A spin glass with local fields on the diamond lattice, repeating every 24 sites

The infinite diamond lattice has sites (0,0,0), (1,1,1), repeated with periods (2,2,0), (2,0,2) and (0,2,2), with metric R² = x² + y² + z². Spins σ = ±1 have H = −Σ J σσ′ − Σ η σ, with bonds on the pairs at R² = 3. The couplings have periods (6,6,0), (4,0,4) and (0,4,4). A cell's sites are a (0,0,0), b (2,2,0), c (4,4,0), d (1,1,1), e (3,3,1), f (5,5,1), g (2,0,2), h (0,2,2), i (4,2,2), j (2,4,2), k (6,4,2), l (4,6,2), m (3,1,3), n (1,3,3), o (5,3,3), p (3,5,3), q (7,5,3), r (5,7,3), s (2,2,4), t (4,4,4), u (6,6,4), v (3,3,5), w (5,5,5), x (7,7,5). Two letters name a bond, which may cross into the next cell. Unless listed, J = 1 and η = 0.

Sample 1: J = −1 on fl, kx, pt; η = −1 on h; η = 1 on d, j, n; η = −2 on r.
Sample 2: J = −1 on ad, be, hv, iw, jn, qu; η = −1 on a, m, x; η = 1 on w.
Sample 3: J = −1 on bd, cr, fk, hn, tw; η = −1 on i, n, t; η = 1 on a, b, v; η = −2 on m, x.
Sample 4: J = −1 on fk, gm, jp, ms, ns, sx; η = −1 on b, l, n, r, u; η = −2 on i, q, t, v; η = 2 on h, w.

Bound each sample's ground-state energy per cell, E₀, over all configurations of the infinite lattice.

Per cell, E = −S + 2W, where S is the sum of the strengths |J| and |η|, and W is that sum over the broken (positive) terms. A loop with a negative product of J, or a path [a…b] with a negative product of J and its two end fields, must break one of these terms. If such loops and paths are weighted so that those through each term add to at most its strength, their total weight is at most W. Those tried here repeat no letter, paths have at most 6 terms, and loops must close in the infinite lattice.

Sample 1 has S = 54. Its shortest candidates have 3 terms ([dh], [hn]), and the best weights give W ≥ 1. Breaking h in every cell (a single letter is a field) would pay for these, but gives [dhr] no break. Allowing up to 4, 5, 6 terms (5, 13, 52 candidates) gives 2, 3, 6.
The certificate puts weight 1 on [hn], [dhr], [jwur], beiwtp, cqkxlr, cejplf. So E₀ ≥ −54 + 2·6 = −42.
Setting σ = +1 on the whole cell breaks fl, kx, pt, h, r, so W = 6 and E₀ = −42. The shortest loops and paths proved 17% of W. A ground state can break terms with spare strength only at zero density, and here these are ad, af, am, an, bd, bo, dg, fk, gm, gq, gv, hv, im, io, jn, ko, ms, ns, ot, qu, sv, sx, tv, ux.

Sample 2 has S = 52. Its shortest candidate has 4 terms ([wux]), and the best weights give W ≥ 1. Breaking uw in every cell would pay for it, but gives [adgm] no break. Allowing up to 5, 6 terms (2, 38 candidates) gives 2, 7.
The certificate puts weight 1 on amgvhn; 1/2 on [wux], adhrlf, adgqkf, bejwto, becrlp, boiwjp, cflxuq, ceiwur, dgqurh, eimsnj, jnsvtp, [miotw]. So E₀ ≥ −52 + 2·7 = −38.
Setting σ = −1 on the whole cell breaks ad, be, hv, iw, jn, qu, w, so W = 7 and E₀ = −38. The shortest loops and paths proved 14% of W. Strength is spare on bd, cf, cq, fk, ko, kq, kx, lp, lx, ms, pt, sv, sx, tv, a, m, x.

Sample 3 has S = 58. Its shortest candidates have 3 terms ([am], [an], [tv]), and the best weights give W ≥ 2. Breaking tv, a in every cell would pay for these, but gives [bpt] no break. Allowing up to 4, 5, 6 terms (14, 37, 108 candidates) gives 7/2, 4, 8.
The certificate puts weight 1 on [am], [iwt], [vsx], [bokx], adbpjn, cqgvhr, fkqurl, [mgdhn]. So E₀ ≥ −58 + 2·8 = −42.
Setting σ = −1 on the whole cell breaks bd, cr, fk, hn, tw, a, b, v, so W = 8 and E₀ = −42. The shortest loops and paths proved 25% of W. Strength is spare on af, be, ce, cf, ei, ej, im, io, jw, lp, lx, ms, ns, ot, pt, tv, uw, ux.

Sample 4 has S = 65. Its shortest candidates have 3 terms ([hn], [hr], [hv], [iw], [tw], [uw]), and the best weights give W ≥ 4. Breaking h, w in every cell would pay for these, but gives [nsv] no break. Allowing up to 4, 5 terms (15, 42 candidates) gives 5, 8.
The certificate puts weight 1 on [hv], [hr], [iw], [tw], [imgq], [lfkq], [njpt], [uxsv]. So E₀ ≥ −65 + 2·8 = −49.
Setting σ = +1 only on s breaks fk, gm, jp, sv, h, w, so W = 8 and E₀ = −49. The shortest loops and paths proved 50% of W.

All this took 0.5 s, with the cell's loops and paths already listed.